Effective mass along ∇x from the ground state's density, in a simple cubic lattice with space group P4̄3n

In the infinite continuum, H = −∇² + (∇²√ρ)/√ρ has ground state √ρ, where

ρ = 1 + 0.08 C₁ − 0.6 C₂
C₁ = cos 2x cos y − cos 2x cos z + cyclic
C₂ = sin 2x sin 2y sin 2z

For small k along ∇x the lowest band is φ|k|². Bound φ = m/m*, which is also a mean-field condensate's superfluid fraction at this density. “+ cyclic” adds the two images, under x → y → z → x, of all the terms before it in its sum.

Bounds and percentage ranges are rounded outwards (lower limits down, upper ones up). Percentages come from the printed numbers.

For periodic u, the state √ρ exp(iκ(x + u)) has energy κ²J, where J = ⟨ρ|∇(x + u)|²⟩ is a mean over the cell. The best u is exact to order κ², so φ = min J. Subdividing the cell proves 0.37 ≤ ρ ≤ 1.63, so φ ≥ 0.37. By Cauchy–Schwarz, any conserved current also gives a lower bound. A uniform one gives φ ≥ 1/⟨1/ρ⟩ ≥ 0.93, and straight streamlines (Leggett) the mean of each line's harmonic mean, φ ≥ 0.94. At fixed x, ρ averages to 1, so no u(x) improves on φ ≤ 1.

Any u has a residual r = ∇·ρ∇(x + u), and correcting it would lower J by exactly ⟨r (−∇·ρ∇)⁻¹ r⟩. Replacing ρ there by its extremes puts the minimum between J − R/0.37 and J − R/1.63, where R = ⟨r (−∇²)⁻¹ r⟩. These 30 waves are needed, with −∇²f = tf:

wave | t | mean square
f₁ = sin 2x cos y − sin 2x cos z | 5 | 1/2
f₂ = sin x cos 2y − sin x cos 2z | 5 | 1/2
f₃ = cos 2x sin 2y sin 2z | 12 | 1/8
f₄ = sin x cos y + sin x cos z | 2 | 1/2
f₅ = sin 2x | 4 | 1/2
f₆ = sin 2y sin z − sin y sin 2z | 5 | 1/2
f₇ = sin 2x cos y cos z | 6 | 1/8
f₈ = sin x cos 2y cos z + sin x cos y cos 2z | 6 | 1/4
f₉ = sin 2x cos 2y + sin 2x cos 2z | 8 | 1/2
f₁₀ = sin 3x cos y + sin 3x cos z | 10 | 1/2
f₁₁ = sin x cos 3y + sin x cos 3z | 10 | 1/2
f₁₂ = sin 2x cos 2y cos 2z | 12 | 1/8
f₁₃ = sin 3y sin 2z − sin 2y sin 3z | 13 | 1/2
f₁₄ = sin 3x cos 2y cos z + sin 3x cos y cos 2z | 14 | 1/4
f₁₅ = sin 2x cos 3y cos z + sin 2x cos y cos 3z | 14 | 1/4
f₁₆ = sin x cos 3y cos 2z + sin x cos 2y cos 3z | 14 | 1/4
f₁₇ = sin 4x | 16 | 1/2
f₁₈ = sin 4x cos y cos z | 18 | 1/8
f₁₉ = sin 3x cos 3y + sin 3x cos 3z | 18 | 1/2
f₂₀ = sin x cos 4y cos z + sin x cos y cos 4z | 18 | 1/4
f₂₁ = sin 4x cos 2y + sin 4x cos 2z | 20 | 1/2
f₂₂ = sin 2x cos 4y + sin 2x cos 4z | 20 | 1/2
f₂₃ = cos 4x sin 2y sin z − cos 4x sin y sin 2z | 21 | 1/4
f₂₄ = cos 2x sin 4y sin z − cos 2x sin y sin 4z | 21 | 1/4
f₂₅ = cos x sin 4y sin 2z − cos x sin 2y sin 4z | 21 | 1/4
f₂₆ = cos 4x sin 3y sin 2z − cos 4x sin 2y sin 3z | 29 | 1/4
f₂₇ = cos 3x sin 4y sin 2z − cos 3x sin 2y sin 4z | 29 | 1/4
f₂₈ = cos 2x sin 4y sin 3z − cos 2x sin 3y sin 4z | 29 | 1/4
f₂₉ = sin 4x cos 4y + sin 4x cos 4z | 32 | 1/2
f₃₀ = sin 4x cos 4y cos 4z | 48 | 1/8

∇x·∇C₁ = −2 f₁ + f₂ and ∇x·∇C₂ = 2 f₃. So u = 0 has r = −0.16 f₁ + 0.08 f₂ − 1.2 f₃ and R = 0.16²×(1/2)/5 + 0.08²×(1/2)/5 + 1.2²×(1/8)/12 ≈ 0.01820, giving 0.950 ≤ φ ≤ 0.989. Next vary u in f₁, f₂ and f₃.

−∇·(C₁∇f₁) = −(1/4) f₄ + 3 f₇ + (3/2) f₈ − 2 f₉ − (5/4) f₁₀ − (5/4) f₁₁ − 6 f₁₂ + (7/2) f₁₄ + (7/2) f₁₅ + 4 f₁₇ − 9 f₁₈ − (9/4) f₁₉ + (5/2) f₂₁
−∇·(C₂∇f₁) = (1/4) f₆ + (3/4) f₁₃ + (7/4) f₂₃ − (11/4) f₂₆
−∇·(C₁∇f₂) = (1/4) f₄ − f₅ + (5/4) f₁₀ − (5/4) f₁₁ + 6 f₁₂ − (7/2) f₁₄ − (7/2) f₁₆ + (9/4) f₁₉ + (9/2) f₂₀ − (5/2) f₂₂
−∇·(C₂∇f₂) = (7/4) f₂₅ − (11/4) f₂₇
−∇·(C₁∇f₃) = −(3/2) f₆ + (5/2) f₁₃ − (7/2) f₂₃ + (7/2) f₂₄ − (7/2) f₂₅ + (9/2) f₂₆ − (9/2) f₂₇ + (9/2) f₂₈
−∇·(C₂∇f₃) = f₁₇ − 2 f₂₉ + 3 f₃₀

With coefficients c₁, c₂ and c₃, J = 1 + 0.16 c₁ − 0.08 c₂ + 0.3 c₃ + 2.5 c₁² + 2.5 c₂² + 1.5 c₃². Near its minimum, u = −0.03 f₁ + 0.02 f₂ − 0.1 f₃ has J ≈ 0.98185 and
r = −0.01 f₁ − 0.02 f₂ − 0.001 f₄ + 0.0016 f₅ − 0.0165 f₆ + 0.0072 f₇ + 0.0036 f₈ − 0.0048 f₉ − 0.005 f₁₀ − 0.001 f₁₁ − 0.024 f₁₂ + 0.0065 f₁₃ + 0.014 f₁₄ + 0.0084 f₁₅ + 0.0056 f₁₆ − 0.0504 f₁₇ − 0.0216 f₁₈ − 0.009 f₁₉ − 0.0072 f₂₀ + 0.006 f₂₁ + 0.004 f₂₂ − 0.0595 f₂₃ + 0.028 f₂₄ − 0.007 f₂₅ + 0.0855 f₂₆ − 0.069 f₂₇ + 0.036 f₂₈ + 0.12 f₂₉ − 0.18 f₃₀.
Then R ≈ 0.000659 (its largest parts being 34% from f₂₉, 13% from f₃₀ and 12% from f₁₇), so 0.9800 ≤ φ ≤ 0.9815. The best u has the symmetry of ∇x·∇ρ, and all such waves up to a cutoff give:

symmetrized waves in u | J ≤ | φ ≥ | φ ≤ | width/(1 − φ) | time
21 with t ≤ 12 | 0.9818 | 0.9802 | 0.9815 | 6.9% | 1 ms
47 with t ≤ 20 | 0.9817 | 0.9803 | 0.9814 | 5.8% | 1 ms
109 with t ≤ 35 | 0.98126 | 0.98094 | 0.98119 | 1.3% | 2 ms
247 with t ≤ 61 | 0.981138 | 0.981107 | 0.981131 | 0.13% | 6 ms

So 1.019231 ≤ m*/m ≤ 1.019257. Second order in ρ − 1 gives 1 − 0.01820, which is provably too high, by 3.5% to 3.7% of 1 − φ.

Changing the modulation gives:

ρ | second order | certified φ
1 + 0.04 C₁ − 0.3 C₂ | 0.9955 | [0.9954, 0.9955]
1 − 0.6 C₂ | 0.9850 | [0.9845, 0.9846]
1 + 0.08 C₁ | 0.9968 | [0.9967, 0.9968]